A one-dimensional mixture of two Bose gases and one Fermi gas with contact repulsion

Spinless particles fill an infinite line, with ħ = 1, total density 1 and pair potentials λc δ(x − x′). We bound the ground-state energy per particle, E, at λ = 0.02, 0.1, 0.5 and 2.

Species | Density | Mass | c with A | c with B | c with C
A (boson) | 0.5 | 1 | 4 | 1 | 3
B (boson) | 0.1 | 2 | 1 | 4 | 1
C (fermion) | 0.4 | 2 | 3 | 1 | –

Bounds on E and e(γ) are rounded outwards (lower ones down, upper ones up). Gaps come from the printed numbers.

A Lieb–Liniger gas of density n, inverse mass μ and coupling g has the energy density μn³e(γ)/2, with γ = g/(μn). Here e rises from γ at weak coupling to π²/3, and is enclosed from its integral equation, at the unrounded γ. The lowest state of any symmetry is bosonic, so this is a lower bound for any set of species that share μ and g. Split H into such pieces, where the μ's of those that hold a species add to at most its 1/mass, and the g's of those that hold a pair to at most its λc. The pieces' energies add to a lower bound. Like fermions never meet, so their coupling counts as ∞.

λ | Piece | n | μ | g | γ | e(γ) ≥ | Energy
0.02 | ABC | 1 | 0.015 | 0.02 | 1.33 | 0.7923 | 0.00594
0.02 | AC | 0.9 | 0.027 | 0.04 | 1.65 | 0.9203 | 0.00906
0.02 | A | 0.5 | 0.958 | 0.02 | 0.0418 | 0.03824 | 0.00229
0.02 | B | 0.1 | 0.485 | 0.06 | 1.24 | 0.7500 | 0.00018
0.02 | C | 0.4 | 0.458 | ∞ | ∞ | 3.289 | 0.04820
So E ≥ 0.0656.
0.1 | ABC | 1 | 0.074 | 0.1 | 1.35 | 0.80009 | 0.02960
0.1 | AC | 0.9 | 0.13 | 0.2 | 1.71 | 0.94471 | 0.04477
0.1 | A | 0.5 | 0.796 | 0.1 | 0.251 | 0.20187 | 0.01004
0.1 | B | 0.1 | 0.426 | 0.3 | 7.04 | 2.0471 | 0.00044
0.1 | C | 0.4 | 0.296 | ∞ | ∞ | 3.2898 | 0.03116
So E ≥ 0.1160.
0.5 | ABC | 1 | 0.19 | 0.5 | 2.63 | 1.250 | 0.1188
0.5 | AC | 0.9 | 0.31 | 1 | 3.58 | 1.494 | 0.1688
0.5 | A | 0.5 | 0.5 | 0.5 | 2.00 | 1.050 | 0.0328
0.5 | B | 0.1 | 0.31 | 1.5 | 48.4 | 3.034 | 0.0005
So E ≥ 0.320.
2 | ABC | 1 | 0.22 | 2 | 9.09 | 2.2421 | 0.24663
2 | AC | 0.9 | 0.28 | 4 | 15.9 | 2.6040 | 0.26576
2 | A | 0.5 | 0.5 | 2 | 8.00 | 2.1463 | 0.06707
2 | B | 0.1 | 0.28 | 6 | 214 | 3.2293 | 0.00045
So E ≥ 0.579.

From above, a group of species shares one Lieb–Liniger wavefunction, with μ averaged over its particles and g over its pairs. Groups that overlap are independent, and add the mean field λc n n′ for each two of their species. Separate domains divide the line; n is then the density inside one, and its energy is weighted by its share.

λ | Group | Domain (share) | n | μ | g | γ | e(γ) ≤ | Energy
0.02 | A | 1 (1) | 0.5 | 1 | 0.08 | 0.160 | 0.1345 | 0.00841
0.02 | B | 1 (1) | 0.1 | 0.5 | 0.08 | 1.60 | 0.9024 | 0.00023
0.02 | C | 1 (1) | 0.4 | 0.5 | ∞ | ∞ | 3.290 | 0.05264
Mean field adds 0.01380, so E ≤ 0.0751.
0.1 | A | 1 (1) | 0.5 | 1 | 0.4 | 0.800 | 0.5372 | 0.03358
0.1 | B | 1 (1) | 0.1 | 0.5 | 0.4 | 8.00 | 2.147 | 0.00054
0.1 | C | 1 (1) | 0.4 | 0.5 | ∞ | ∞ | 3.290 | 0.05264
Mean field adds 0.06900, so E ≤ 0.1558.
0.5 | A | 1 (1) | 0.5 | 1 | 2 | 4.00 | 1.585 | 0.0991
0.5 | B | 1 (1) | 0.1 | 0.5 | 2 | 40.0 | 2.985 | 0.0007
0.5 | C | 1 (1) | 0.4 | 0.5 | ∞ | ∞ | 3.290 | 0.0526
Mean field adds 0.3450, so E ≤ 0.498.
2 | AB | 1 (0.59) | 60/59 | 11/12 | 19/3 | 6.79 | 2.019 | 0.5742
2 | C | 2 (0.41) | 40/41 | 0.5 | ∞ | ∞ | 3.290 | 0.3131
So E ≤ 0.888.

Method | λ = 0.02 | λ = 0.1 | λ = 0.5 | λ = 2
E ≥, pieces of one species (0.02 s per λ) | 0.0612 | 0.0867 | 0.152 | 0.216
E ≥, pieces of up to two species (0.05 s) | 0.0653 | 0.1139 | 0.311 | 0.564
E ≥, pieces of up to three species (0.06 s) | 0.0656 | 0.1160 | 0.320 | 0.579
E ≤, all independent | 0.0751 | 0.1558 | 0.498 | 1.597
E ≤, one group | 1.2338 | 1.2338 | 1.234 | 1.234
E ≤, all apart | 0.1465 | 0.2868 | 0.595 | 0.928
E ≤, best grouping | 0.0751 | 0.1558 | 0.498 | 0.888
best gap/upper bound | 13% | 26% | 36% | 35%